Lowest level of a dodecomino with repulsive, free and hard walls

A · B C D E
F G H I J ·
K L · · · ·

In the union of these 12 unit squares, a particle has the energy ∫|∇ψ|² + ∮αψ², so that ∂ψ/∂n + αψ = 0 on the boundary. Here α = ∞ (hard, ψ = 0) along the bottom of KL, the right of L and the bottom of HIJ; α = 0 (free, or Neumann) along the top of G, the left of B and the right of E; and α = 2 on every other wall. Bound the lowest eigenvalue λ, in the continuum. Then bound the probabilities of some well-occupied squares.

Bounds, including those on probabilities, are rounded outwards (lower ones down, upper ones up). Gaps and the probabilities' ranges come from the printed bounds.

Along a straight run of squares, the energy per unit probability is at least the lowest level of an interval with the same length and end coefficients.

direction | runs | length | α at the ends | level ≥
along x | A | 1 | 2, 2 | 2.960
along x | BCDE | 4 | 0, 0 | 0
along x | FGHIJ | 5 | 2, 2 | 0.276
along x | KL | 2 | 2, ∞ | 1.651
along y | AFK | 3 | 2, ∞ | 0.819
along y | BH, CI, DJ | 2 | 2, ∞ | 1.651
along y | E | 1 | 2, 2 | 2.960
along y | GL | 2 | 0, ∞ | 0.616

No square's two runs are cheaper than G's, so slicing gives λ ≥ 0.892.

From above, try a piecewise bilinear ψ with these corner values:

 2  1 12 11  8  4  2
 4  8 20 20 15  6  2
 4  9  0  0  0  0  ·
 0  0  0  ·  ·  ·  ·

Summed over A to L, ∫|∇ψ|² = (160 + 436 + 484 + 400 + 64 + 124 + 996 + 2400 + 1900 + 864 + 316 + 324)/6 = 4234/3 and ∫ψ² = (580 + 9148 + 6802 + 2644 + 472 + 1468 + 3468 + 4800 + 3700 + 1404 + 532 + 324)/36 = 17671/18. The integral of ψ² is 1070/3 where α = 2. So λ ≤ 38244/17671 ≤ 2.165.

Hersch's method gives each shared edge its own number p, and adds p∫ψ² over that edge to the energy on one side and −p∫ψ² on the other, which changes nothing in total. Each square then separates into intervals with these Robin coefficients at their ends (α at walls), and λ is at least the lowest square's level. The table gives each interval's two coefficients and its ground state, with rounded constants and coordinates measured within the square, and adds up the exact levels, each rounded down.

square | x ends: ground state | y ends: ground state | level ≥
A | (2, 2): cos(1.72x − 0.86) | (−1.17, 2): sinh(1.10(1−y) + 0.62) | 2.960 − 1.202 = 1.758
B | (0, 0.26): cos(0.489x) | (0.26, 2): sin(1.23(1−y) + 0.55) | 0.238 + 1.509 = 1.747
C | (−0.26, 0.49): sin(0.309(1−x) + 0.56) | (0.38, 2): sin(1.29(1−y) + 0.57) | 0.095 + 1.654 = 1.749
D | (−0.49, 0.88): sinh(0.191(1−x) + 0.22) | (0.49, 2): cos(1.33y − 0.35) | −0.037 + 1.780 = 1.743
E | (−0.88, 0): cosh(1.10(1−x)) | (2, 2): cos(1.72y − 0.86) | −1.209 + 2.960 = 1.751
F | (2, −0.56): sin(0.464x + 0.23) | (0.65, 1.17): cos(1.24y − 0.48) | 0.215 + 1.536 = 1.751
G | (0.56, 0.33): cos(0.904x − 0.55) | (1.37, 0): cos(0.960(1−y)) | 0.817 + 0.921 = 1.738
H | (−0.33, 0.25): cosh(0.409(1−x) + 0.71) | (∞, −0.26): sin(1.39y) | −0.167 + 1.918 = 1.751
I | (−0.25, 0.48): sin(0.320(1−x) + 0.59) | (∞, −0.38): sin(1.28y) | 0.102 + 1.645 = 1.747
J | (−0.48, 2): sin(0.607(1−x) + 0.29) | (∞, −0.49): sin(1.18y) | 0.368 + 1.382 = 1.750
K | (2, −0.25): sin(0.880x + 0.41) | (∞, −0.65): sin(0.990y) | 0.773 + 0.979 = 1.752
L | (0.25, ∞): sin(1.72(1−x)) | (∞, −1.37): sinh(1.09y) | 2.942 − 1.196 = 1.746

Hence λ ≥ 1.738, set by G. Subdividing tightens this. Each row below uses the optimal p on its grid for the lower bound, and Rayleigh–Ritz with piecewise biquadratic functions for the upper one. Graded parts grow as 1:3:5:… from both ends.

parts per side | numbers p | functions | lower | upper | gap/upper | time
1 | 14 | 56 | 1.747 | 1.847 | 5.4% | 10 ms
2 equal | 76 | 208 | 1.789 | 1.835 | 2.5% | 30 ms
4 graded | 344 | 800 | 1.815 | 1.830 | 0.82% | 50 ms
8 graded | 1456 | 3136 | 1.8244 | 1.8287 | 0.24% | 0.2 s
16 graded | 5984 | 12416 | 1.8273 | 1.8285 | 0.066% | 0.9 s

Add a potential ±v where the ground state has probability P. As a trial state it gives λ(±v) ≤ λ ± vP, so with λ ≤ 1.8285, Hersch's lower bounds on λ(+v) and λ(−v) confine P.

place | v | λ(+v) ≥ | λ(−v) ≥ | proved range of P | best trial state
B | 0.2 | 1.8737 | 1.7744 | 22.6% to 27.1% | 24.8%
C | 0.2 | 1.8602 | 1.7895 | 15.8% to 19.5% | 17.8%
G | 0.2 | 1.8508 | 1.7973 | 11.1% to 15.6% | 13.1%
H | 0.5 | 1.8869 | 1.7581 | 11.6% to 14.1% | 12.8%